Boundary terms in a cluster bound for the Hubbard model on the three-leg ladder at n = 7/9

Spin-½ electrons move on an infinite one-dimensional lattice with sites A, B and C in each cell. Each cell's bonds, with the far end's cell offset in brackets, are of three types:
  α (legs): A–A(1), C–C(1), with t = 1
  β (legs): B–B(1), with t = 1
  γ (rungs): A–B, B–C, with t = 0.5
Coordination numbers are 3 for A and C, and 4 for B.

  H = −Σ_bonds t T_ij + Σ_sites U d_i,

with T_ij = Σ_σ (c†_iσ c_jσ + h.c.), n_i = n_i↑ + n_i↓ and d_i = n_i↑ n_i↓. Here U = 16. There are n = 7/9 electrons per site, or 7/3 per cell, and e is the ground-state energy per site.

Take the cluster A0 B0 A1 B1 A2, with sites numbered 1 to 5 in that order. Sites are named by position, so B1 is site B of cell 1. Which equalities between the means of equivalent operators raise its lower bound on e most, starting from equal weights?

Bounds are rounded outwards (lower ones down, upper ones up). Gaps and percentages come from the printed numbers.

Averaging a ground state over the lattice's symmetries keeps its energy and gives equivalent terms equal means. The equivalent sites are A ~ C. So if a cluster operator h has the same total coefficient, for each type of term, as one cell of H − μ Σ n_i, then 3e − (7/3)μ = ⟨h⟩, which is at least the lowest level λ of h over all sectors of particle number and Sᶻ. Each bound has its own best μ, and a cluster's means refer to a mixture of the lowest states of h with the right density. The cluster has the bonds α 13 35, β 24, γ 12 34. Equal weights give
  h = −(T_13 + T_24 + T_35) − 0.5(T_12 + T_34) + (32/3)(d_1 + d_3 + d_5) + 8(d_2 + d_4) − μ[(2/3)(n_1 + n_3 + n_5) + 0.5(n_2 + n_4)],
and e ≥ −0.7761 at μ ≈ 1.13. The largest sector has 100 states. Some of the means that should agree are (uncertified)
  T_13 0.935, T_35 0.803;
  T_12 0.362, T_34 0.275;
  n_1 0.713, n_3 0.666, n_5 0.793.

Upper bounds come from trial states. Uncorrelated sites, filled at random so as to minimize just the on-site terms, have energy 0. A Hartree–Fock state (local spins up to 0.40, a net spin of 0.39 per site) gives e ≤ −0.4538. Matrix-product states of bond dimension 16, 40 and 100 give e ≤ −0.4811, −0.5293 and −0.5494. A gap is the distance from a lower bound to −0.5494, relative to the energy 0.5494 gained over the uncorrelated sites.

If operators F and G are equivalent in the lattice, a multiple of F − G may be added to h, and the best one forces ⟨F⟩ = ⟨G⟩. We write S_i for the spin at i, X_ij = Σ_σ (c†_iσ c_jσ + h.c.) n_i,−σ, Y_ij = Σ_σ (c†_iσ c_jσ + h.c.)(n_i,−σ − n_j,−σ)² and S_ij = ½ c†_i σ c_j + h.c. (σ being the Pauli matrices). For the five types of operator whose means disagree most, among simple ones on up to three orbitals, imposing just the most violated relation gives
  T_14 − T_45, with mean 0.570: e ≥ −0.7620;
  n_5 T_14 − n_1 T_45, with mean 0.542: e ≥ −0.7624;
  n_3 T_14 − n_3 T_45, with mean 0.508: e ≥ −0.7614;
  S_5·S_34 − S_1·S_34, with mean 0.335: e ≥ −0.7608;
  n_5 T_13 − n_1 T_35, with mean 0.185: e ≥ −0.7711.
Each step below makes such trials and keeps the best, reoptimizing all coefficients. An arrow is a translation, and ~ another symmetry.
step | F | G | their sites | ⟨F⟩, ⟨G⟩ before | both after | lower bound | its rise as a share of the starting gap
1 | S_5·S_34 | S_1·S_34 | A2 A1 B1 ~ A0 A1 B1 | 0.164, −0.171 | 0.006 | −0.7608 | 6.7%
2 | n_1 T_23 | n_3 T_45 | A0 B0 A1 → A1 B1 A2 | 0.250, −0.142 | −0.001 | −0.7529 | 3.5%
3 | n_5 | n_3 | A2 → A1 | 0.798, 0.673 | 0.718 | −0.7473 | 2.5%
4 | X_35 | X_53 | A1 A2 ~ A2 A1 | 0.216, 0.119 | 0.172 | −0.7412 | 2.7%
5 | T_35 | T_13 | A1 A2 → A0 A1 | 0.864, 0.773 | 0.808 | −0.7391 | 0.9%
6 | X_41 | X_45 | B1 A0 ~ B1 A2 | 0.063, 0.008 | 0.044 | −0.7365 | 1.1%
7 | S_1·S_4 | S_4·S_5 | A0 B1 ~ B1 A2 | 0.018, −0.092 | −0.026 | −0.7332 | 1.5%
8 | n_3 S_1·S_2 | n_1 S_3·S_4 | A1 A0 B0 ~ A0 A1 B1 | 0.032, −0.008 | 0.012 | −0.7313 | 0.8%
9 | S_3·S_14 | S_1·S_23 | A1 A0 B1 ~ A0 B0 A1 | −0.095, −0.145 | −0.107 | −0.7307 | 0.3%
10 | S_2·S_3 | S_4·S_5 | B0 A1 → B1 A2 | −0.001, −0.034 | −0.021 | −0.7292 | 0.7%
11 | X_31 | X_13 | A1 A0 ~ A0 A1 | 0.183, 0.141 | 0.162 | −0.7279 | 0.6%
12 | Y_13 | Y_35 | A0 A1 → A1 A2 | 0.322, 0.284 | 0.308 | −0.7272 | 0.3%

Steps 1, 2, 4, 6, 7, 8, 9, 10, 11 and 12 bring in operators that h did not contain. Rounded to three decimals, the final certificate, at μ = 1.326, adds to h
  0.126(S_5·S_34 − S_1·S_34) + 0.104(n_1 T_23 − n_3 T_45) + 0.465(n_5 − n_3) + 0.319(X_35 − X_53) + 0.184(T_35 − T_13) + 0.364(X_41 − X_45) + 0.01(S_1·S_4 − S_4·S_5) + 0.278(n_3 S_1·S_2 − n_1 S_3·S_4) + 0.152(S_3·S_14 − S_1·S_23) + 0.238(S_2·S_3 − S_4·S_5) + 0.217(X_31 − X_13) + 0.112(Y_13 − Y_35).
With 0, 1, 2, … electrons the lowest levels are about 0.00, −2.73, −4.59, −5.275, −5.276, −5.12, 1.44, 9.19, 18.43, 28.85, 40.04. The proved minimum gives e ≥ [−5.2756 + 1.326 × 7/3]/3 = −0.7272.

Optimizing the weights of H's terms imposes 8 relations and gives −0.7511. Whole families, with P_ij = c†_i↑ c†_i↓ c_j↓ c_j↑ + h.c. and R_kij = c†_k↑ c†_k↓ (c_i↓ c_j↑ + c_j↓ c_i↑) + h.c., add to that:
family | more relations | lower bound | share of that gap closed
+ S_k·S_ij | 11 | −0.7264 | 12%
+ X_ij | 11 | −0.7264 | 12%
+ n_k T_ij | 11 | −0.7321 | 9.4%
+ T_ij | 2 | −0.7339 | 8.5%
+ Y_ij | 4 | −0.7406 | 5.2%
+ R_kij | 11 | −0.7415 | 4.8%
+ n_k S_i·S_j | 11 | −0.7432 | 3.9%
+ d_k T_ij | 11 | −0.7448 | 3.1%
+ S_i·S_j | 4 | −0.7456 | 2.7%
+ n_i d_j | 11 | −0.7457 | 2.7%
+ d_k S_i·S_j | 11 | −0.7475 | 1.8%
+ n_i n_j | 4 | −0.7479 | 1.6%
+ n_k n_i n_j | 3 | −0.7493 | 0.9%
+ P_ij | 4 | −0.7497 | 0.7%
+ d_i d_j | 4 | −0.7509 | 0.1%
+ the families on up to two orbitals together | 44 | −0.7163 | 17%
+ the families on up to three orbitals together | 113 | −0.7070 | 22%
The first eight families' largest mismatches at the optimized weights are S_5·S_34 0.091 against S_1·S_34 −0.111; X_41 0.074 against X_45 −0.040; n_5 T_14 0.133 against n_1 T_45 −0.287; T_14 0.157 against T_45 −0.287; Y_14 0.095 against Y_45 −0.049; R_134 0.038 against R_534 −0.010; n_1 S_3·S_5 −0.0004 against n_5 S_1·S_3 −0.078; d_5 T_14 0.003 against d_1 T_45 −0.005.
The last row took 11 s from a warm start, and the twelve chosen relations reach 71% of its gain over their starting point.

The gap 0.1576 of the best bound splits among the terms of H by the difference of their uncertified means:
term | coefficient per site | mean in the bound | in the best trial state | part of the gap
d_i on A and C | 32/3 | 0.00786 | 0.00645 | −0.0150
d_i on B | 16/3 | 0.02324 | 0.00672 | −0.0881
T_ij on α bonds | −2/3 | 0.88287 | 0.57374 | 0.2061
T_ij on β bonds | −1/3 | 0.85706 | 0.54673 | 0.1034
T_ij on γ bonds | −1/3 | 0.12171 | 0.26784 | −0.0487
These approximate parts add up to 0.1577.

Result: −0.7070 ≤ e ≤ −0.5494, a gap of 29%. The lower bound comes from adding the families on up to three orbitals together, by a separate certificate that is not shown. The best mean-field energy found, −0.4538, is too high by 0.0956 to 0.2532.